A ring of 23 squares around 1/4 of a flux quantum

A B C D E F
G H ○ I J K
L ○ ○ ○ M N
O P Q R S ·
T U V W · ·

A flux f = 1/4 threads the hole ○, and the lettered unit squares are field-free, with Neumann walls. Bound the lowest eigenvalue λ₁ of the continuum magnetic Laplacian.

Bounds, including those on the difference between two levels, are rounded outwards (lower ones down, upper ones up). Gaps and that difference come from the printed bounds.

For an upper bound, let ψ have constant modulus, and let its phase change only across the strips from the hole to the outside: C and L of length 1; BH, DI, GH, MN, PU, QV and RW of length 2; IJK of length 3. They cross at right angles in H and I, and add like resistors, to Σ1/length = 35/6, so λ₁ ≤ (π/2)²/(23×35/6) ≤ 0.0184.

From below, split ψ into its means on the squares and a remainder, which costs at least π². That gives 1/λ₁ ≤ 1/a + 1/π², where a is the lowest level of the squares' graph Laplacian, with the phase π/2 on OP and TU. Less 0.0101, that matrix has these Gaussian pivots:

square | neighbours | diagonal | pivot
A | B G | 1.9899 | 1.990
B | A C H | 2.9899 | 2.487
C | B D | 1.9899 | 1.588
D | C E I | 2.9899 | 2.360
E | D F J | 2.9899 | 2.566
F | E K | 1.9899 | 1.600
G | A H L | 2.9899 | 2.352
H | B G | 1.9899 | 0.768
I | D J | 1.9899 | 1.442
J | E I K M | 3.9899 | 2.467
K | F J N | 2.9899 | 1.627
L | G O | 1.9899 | 1.146
M | J N S | 2.9899 | 2.391
N | K M | 1.9899 | 0.615
O | L P T | 2.9899 | 2.085
P | O Q U | 2.9899 | 2.510
Q | P R V | 2.9899 | 2.592
R | Q S W | 2.9899 | 2.604
S | M R | 1.9899 | 0.660
T | O U | 1.9899 | 1.387
U | P T V | 2.9899 | 1.419
V | Q U W | 2.9899 | 1.364
W | R V | 1.9899 | 0.0020

All 23 are positive, so a > 0.0101 and λ₁ ≥ 0.0100. On Crouzeix–Raviart triangles of diameter h:

h | edges | Liu's bound | linear Ritz | gap/Ritz | time
1 | 154 | 0.0112 | 0.0140 | 20% | 20 ms
1/2 | 584 | 0.0118 | 0.0130 | 9.2% | 40 ms
1/4 | 2272 | 0.01217 | 0.01261 | 3.5% | 70 ms
1/8 | 8960 | 0.01229 | 0.01247 | 1.4% | 0.4 s

Given Liu's bound on a higher level, Lehmann–Goerisch with quartic elements encloses two.

f | graph bound | given | λ₁ | λ₂ | strips' bound
1/12 | 0.00113 | λ₃ ≥ 0.226 | 0.001385 to 0.001386 | 0.1508 to 0.1509 | π²/4830 ≤ 0.00205
1/6 | 0.00453 | λ₃ ≥ 0.248 | 0.005528 to 0.005530 | 0.1301 to 0.1302 | 2π²/2415 ≤ 0.00818
1/4 | 0.0100 | λ₃ ≥ 0.27 | 0.01237 to 0.01239 | 0.1081 to 0.1083 | 3π²/1610 ≤ 0.0184
1/3 | 0.0178 | λ₃ ≥ 0.29 | 0.02181 to 0.02182 | 0.08728 to 0.08729 | 8π²/2415 ≤ 0.0327
5/12 | 0.0275 | λ₃ ≥ 0.304 | 0.03342 to 0.03343 | 0.06859 to 0.06860 | 5π²/966 ≤ 0.0511
1/2 | 0.0357 | λ₃ ≥ 0.309 | 0.04266 to 0.04268 | 0.05696 to 0.05697 | 6π²/805 ≤ 0.0736

At f = 1/2 they avoid crossing by 0.0142 to 0.0144, and the lower quartic state has these probabilities, in percent and uncertified:

 0.1  0.5  2.0  4.5  6.1  6.9
<0.1  0.1    ○  5.5  6.6  7.2
 0.8    ○    ○    ○  7.1  7.4
 2.6  4.0  5.4  6.4  7.0    ·
 3.7  4.4  5.5  6.2    ·    ·